Bounds from concavity in the t–J model on the dimerized chain at n = 5/6

Spin-½ electrons move on an infinite one-dimensional lattice with sites A and B in each cell, and the operators c are projected so that no site is doubly occupied. Each cell's bonds, with the far end's cell offset in brackets, are of two types:
  α (strong): A–B, with t = 1, J = 0.4
  β (weak): B–A(1), with t = 0.3, J = 0.04
Each site has two bonds.

  H = Σ_bonds [−t T_ij + J(S_i·S_j − (1/4) n_i n_j)],

with T_ij = Σ_σ (c†_iσ c_jσ + h.c.), n_i = n_i↑ + n_i↓ and S_i the spin at i. There are n = 5/6 electrons per site, or 5/3 per cell, and e is the ground-state energy per site. Let x = 0.3 be the hopping on the β bonds. What do energy bounds at other values of x prove about w = ⟨∂H/∂x⟩ per site, in any ground state at x = 0.3?

Bounds on e and w are rounded outwards (lower ones down, upper ones up). Gaps come from the printed numbers.

Here w = −0.5⟨T_ij on β bonds⟩, averaged over equivalent terms. The ground state at x = 0.3 is a trial state at any other x, so e(x) ≤ e(0.3) + (x − 0.3)w. A lower bound at a larger x therefore limits w from below, and one at a smaller x from above.

Lower bounds come from Anderson's argument. In a symmetry-averaged state equivalent terms have equal means, so one cell of H − μ Σ n_i has the same mean as any cluster operator h with the same total coefficient for each type of term. That mean is at least the lowest level of h over all particle numbers. All sites are equivalent. The coefficients are optimized on the sites A0 B0 A1 B1 A2, and then on A0 B0 A1 B1 A2 B2 A3 B3 A4 B4, there with T_ij and S_i·S_j allowed on further pairs, in 10 s a point. Sites are named by position, so B1 is site B of cell 1. Upper bounds are from matrix-product states of bond dimension up to 56. The gap between the two is given relative to the energy that the upper bound gains over uncorrelated sites, filled at random.

At x = 0.3, with sites numbered from 1 as listed, the coefficients on five sites, at μ = 0.83, round to
  h = −0.4 T_12 − 0.6 T_34 − 0.24 T_23 − 0.06 T_45 + 0.21 S_1·S_2 + 0.19 S_3·S_4 + 0.07 S_2·S_3 − 0.03 S_4·S_5 + 0.06 n_1 n_2 − 0.16 n_3 n_4 − 0.12 n_2 n_3 + 0.11 n_4 n_5 − 0.3 n_1 − 0.38 n_2 − 0.36 n_3 − 0.46 n_4 − 0.16 n_5.
With 0, 1, 2, … electrons the lowest levels are about 0.00, −1.07, −1.84, −2.02, −2.073, −2.073. The proved minimum gives e ≥ [−2.0734 + 0.83 × 5/3]/2 ≥ −0.3451. A separate certificate, not shown, has less rounded coefficients, and its own minimum over all particle numbers gives −0.3447.

At x = 0.6, the coefficients on five sites, at μ = 1.11, round to
  h = −0.35 T_12 − 0.65 T_34 − 0.45 T_23 − 0.15 T_45 + 0.21 S_1·S_2 + 0.19 S_3·S_4 + 0.08 S_2·S_3 − 0.04 S_4·S_5 + 0.1 n_1 n_2 − 0.2 n_3 n_4 − 0.16 n_2 n_3 + 0.15 n_4 n_5 − 0.29 n_1 − 0.52 n_2 − 0.52 n_3 − 0.6 n_4 − 0.29 n_5.
The levels are about 0.00, −1.36, −2.20, −2.53, −2.635, −2.635. The proved minimum gives e ≥ [−2.6348 + 1.11 × 5/3]/2 = −0.3924. A separate certificate with less rounded coefficients gives −0.3923.

The table's other lower bounds, including all those on 10 sites, come from separate certificates that are not shown. Unless stated otherwise, what follows uses the better lower bound in each row.
x | lower bound, 5 sites | lower bound, 10 sites | upper bound | uncorrelated sites | gap
0 | −0.3049 | −0.3047 | – | – | –
0.075 | −0.3122 | −0.3105 | – | – | –
0.15 | −0.3224 | −0.3187 | −0.3178 | −0.0382 | 0.32%
0.225 | −0.3333 | −0.3278 | – | – | –
0.3 | −0.3447 | −0.3376 | −0.3360 | −0.0382 | 0.54%
0.45 | −0.3683 | −0.3585 | – | – | –
0.6 | −0.3923 | −0.3805 | −0.3776 | −0.0382 | 0.85%
0.9 | −0.4411 | −0.4263 | – | – | –
1.2 | −0.4904 | −0.4736 | – | – | –

The chords from x = 0.3 are:
  to 0: w ≤ (−0.3360 + 0.3047)/0.3 ≤ −0.104
  to 0.075: w ≤ (−0.3360 + 0.3105)/0.225 ≤ −0.113
  to 0.15: w ≤ (−0.3360 + 0.3187)/0.15 ≤ −0.115
  to 0.225: w ≤ (−0.3360 + 0.3278)/0.075 ≤ −0.109
  to 0.45: w ≥ (−0.3585 + 0.3360)/0.15 ≥ −0.150
  to 0.6: w ≥ (−0.3805 + 0.3360)/0.3 ≥ −0.149
  to 0.9: w ≥ (−0.4263 + 0.3360)/0.6 ≥ −0.151
  to 1.2: w ≥ (−0.4736 + 0.3360)/0.9 ≥ −0.153
So −0.149 ≤ w ≤ −0.115, from x = 0.6 and 0.15. The trial state has −0.129 (uncertified). With five sites the range is −0.172 to −0.105. The short chord to 0.45 is not the best, and over so small a step the gap 0.0016 amounts to 0.011 in w.

At x = 0.15 the best chords go to 0.3 and 0.075: w ≥ (−0.3376 + 0.3178)/0.15 ≥ −0.132 and w ≤ (−0.3178 + 0.3105)/0.075 ≤ −0.097, against −0.111 in the trial state.
At x = 0.6 the best chords go to 1.2 and 0.3: w ≥ (−0.4736 + 0.3776)/0.6 ≥ −0.160 and w ≤ (−0.3776 + 0.3376)/0.3 ≤ −0.133, against −0.146 in the trial state.
Thus w falls by at least 0.001 from x = 0.15 to 0.6. Concavity also fills in the table: e(0.375) is at least the average of −0.3376 and −0.3585, so at least −0.3481, and at most −0.3360 + 0.075 × (−0.115) ≤ −0.3446.